Classical Heisenberg spins on the diamond lattice, with J₁ and J₃

The infinite diamond lattice has sites (0,0,0), (1,1,1), repeated with periods (2,2,0), (2,0,2) and (0,2,2), with metric R² = x² + y² + z². Each site has a classical unit vector S in three dimensions, and H = Σ J Sᵢ·Sⱼ, counting each pair once, with couplings labelled by symmetry class.

class | R² | example | pairs per site
1 | 3 | (0,0,0) to (1,1,1) | 2
3 | 11 | (0,0,0) to (−3,1,1) | 6

Bound the ground-state energy per site, E₀, for (J₁, J₃) = (−2, 1), (5, −3), (−4, 1) and (5, −2).

The Luttinger–Tisza method relaxes |S| = 1 on every site to ⟨|S|²⟩ = 1 on average. The energy is then a quadratic form in Fourier modes, so E₀ ≥ min λ(k), where λ is the lowest eigenvalue of Λ = ½ Σ J e^(ik·r), summed over the separations r from one sublattice to another. Here k·r = ux + vy + wz, and the sublattices are those of (0,0,0) and (1,1,1). The nonzero upper entries are
Λ₁₂ = 2J₁(cos u cos v cos w − i sin u sin v sin w) + 2J₃(cos 3u cos v cos w + i sin 3u sin v sin w + cos u cos 3v cos w + i sin u sin 3v sin w + cos u cos v cos 3w + i sin u sin v sin 3w)

Symmetric points of the zone, with some exact eigenvalues, are:
k₁ = (0°, 0°, 0°): −2J₁ − 6J₃, 2J₁ + 6J₃
k₂ = (90°, 0°, 0°): 0 (×2)
k₃ = (90°, 45°, 0°): 0 (×2)
k₄ = (45°, 45°, 45°): J₁ − 3J₃, 3J₃ − J₁

For (−2, 1), in terms of each class's mean C = ⟨Sᵢ·Sⱼ⟩, the energy per site is E = −4C₁ + 6C₃ ≥ −10. A squared sum of the spins a, b, c, … of a cluster is never negative, and averaging it over the cluster's symmetry images constrains these means. Brackets give the classes of its pairs.
On the tetrahedron a (0,0,0), b (2,2,0), c (3,−1,1), d (1,1,1) [ad, bd in class 1; ab, cd in a further class 2, with R² = 8; ac, bc in 3], ⟨|a + b + c − d|²⟩ = 4 − 4C₁ + 4C₃, so L₁ = 1 − C₁ + C₃ ≥ 0.
On the 5-site cluster a (0,2,−2), b (2,−2,0), c (0,0,0), d (1,1,1), e (−2,0,2) [cd in 1; ac, bc, ce in 2; ad, bd, de in 3; ab, ae, be in a further class 6, with R² = 24], ⟨|a + b − c + 2d + e|²⟩ = 8 − 4C₁ + 12C₃ − 6C₂ + 6C₆, so 4 − 2C₁ + 6C₃ − 3C₂ + 3C₆ ≥ 0. On a (2,0,−2), b (2,−2,0), c (4,0,0), d (1,1,1), e (0,2,2) [de in 1; ab, ac, bc in 2; ad, bd, cd in 3; ae, be, ce in 6], ⟨|a + b + c + 2d − e|²⟩ = 8 − 4C₁ + 12C₃ + 6C₂ − 6C₆, so 4 − 2C₁ + 6C₃ + 3C₂ − 3C₆ ≥ 0. Adding these two cancels C₂ and C₆ and leaves 8 − 4C₁ + 12C₃ ≥ 0, or L₂ = 2 − C₁ + 3C₃ ≥ 0. So E + 5 = 3L₁ + L₂ ≥ 0.
In floating point, λ = −2, 0, 0, −5 at the symmetric points. The least found is −5, at k₄.
Collinear spins at azimuth k·r + φ on the site at r (one φ for each sublattice), with k = (45°, 45°, 45°), φ = (0°, 45°), all at polar angle 90° (as whenever none is given), have C = (1/2, −1/2) and E = −5. So E₀ = −5. Relative to the size of the upper bound, the gaps were 100% (bonds) and 0 (squares). The lower bound used only ⟨|S|²⟩ = 1, so it holds for every mode. The uniform mode has eigenvalue 2, so at magnetization M, E ≥ −5 + 7M², and a field h ≥ 14, which adds −hM, saturates the spins.

For (5, −3), E = 10C₁ − 18C₃ ≥ −28.
On the sites of L₁, ⟨|a + b − c + d|²⟩ = 4 + 4C₁ − 4C₃, so L₃ = 1 + C₁ − C₃ ≥ 0.
On a (0,2,−2), b (2,−2,0), c (0,0,0), d (1,1,1), e (−2,0,2) [cd in 1; ac, bc, ce in 2; ad, bd, de in 3; ab, ae, be in 6], ⟨|c + 2d − a − b − e|²⟩ = 8 + 4C₁ − 12C₃ − 6C₂ + 6C₆, so 4 + 2C₁ − 6C₃ − 3C₂ + 3C₆ ≥ 0. On a (2,0,−2), b (2,−2,0), c (4,0,0), d (1,1,1), e (0,2,2) [de in 1; ab, ac, bc in 2; ad, bd, cd in 3; ae, be, ce in 6], ⟨|a + b + c − 2d − e|²⟩ = 8 + 4C₁ − 12C₃ + 6C₂ − 6C₆, so 4 + 2C₁ − 6C₃ + 3C₂ − 3C₆ ≥ 0. Adding these two cancels C₂ and C₆ and leaves 8 + 4C₁ − 12C₃ ≥ 0, or L₄ = 2 + C₁ − 3C₃ ≥ 0. So E + 14 = 6L₃ + 4L₄ ≥ 0.
Here λ = −8, 0, 0, −14 at the symmetric points. The least found is −14, at k₄.
Collinear spins with k = (45°, 45°, 45°), φ = (0°, −135°) have C = (−1/2, 1/2) and E = −14. So E₀ = −14. The gaps were 100% (bonds) and 0 (squares).

For (−4, 1), E = −8C₁ + 6C₃ ≥ −14.
On the centred tetrahedron a (0,0,0), b (2,2,0), c (1,1,1), d (2,0,2), e (0,2,2) [ac, bc, cd, ce in 1; ab, ad, ae, bd, be, de in 2], ⟨|a + b − 2c + d + e|²⟩ = 8 − 16C₁ + 12C₂, so 2 − 4C₁ + 3C₂ ≥ 0. On a (1,−1,−1), b (0,0,0), c (4,0,0), d (2,2,0), e (3,−1,1), f (1,1,1), g (2,0,2) [ab, bf, ce, df, eg, fg in 1; ae, af, bd, bg, cd, cg, dg, ef in 2; ac, ad, ag, be, cf, de in 3; bc in a further class 4, with R² = 16], ⟨|a − b + c − d − 2e + f + g|²⟩ = 10 − 12C₁ + 12C₃ − 8C₂ − 2C₄, so 5 − 6C₁ + 6C₃ − 4C₂ − C₄ ≥ 0. On a (1,−1,−1), b (2,−2,0), c (0,0,0), d (4,0,0), e (2,2,0), f (1,1,1), g (2,0,2) [ab, ac, cf, ef, fg in 1; af, bc, bd, bg, ce, cg, de, dg, eg in 2; ad, ae, ag, bf, df in 3; be, cd in 4], ⟨|2b + e + f − a − c − d − g|²⟩ = 10 − 4C₁ + 4C₃ − 16C₂ + 6C₄, so 5 − 2C₁ + 2C₃ − 8C₂ + 3C₄ ≥ 0. Adding these three with weights 20, 9 and 3 cancels C₂ and C₄ and leaves 100 − 140C₁ + 60C₃ ≥ 0, or L₅ = 5 − 7C₁ + 3C₃ ≥ 0. So E + 7 = (9/2)L₁ + (1/2)L₅ ≥ 0.
Here λ = −2, 0, 0, −7 at the symmetric points. The least found is −7, at k₄.
Collinear spins with k = (45°, 45°, 45°), φ = (0°, 45°) have C = (1/2, −1/2) and E = −7. So E₀ = −7. The gaps were 100% (bonds) and 0 (squares).

For (5, −2), E = 10C₁ − 12C₃ ≥ −22. Better, E + 11 = 9L₃ + L₄ ≥ 0.
Here λ = −2, 0, 0, −11 at the symmetric points. The least found is −11, at k₄.
Collinear spins with k = (45°, 45°, 45°), φ = (0°, −135°) have C = (−1/2, 1/2) and E = −11. So E₀ = −11. The gaps were 100% (bonds) and 0 (squares).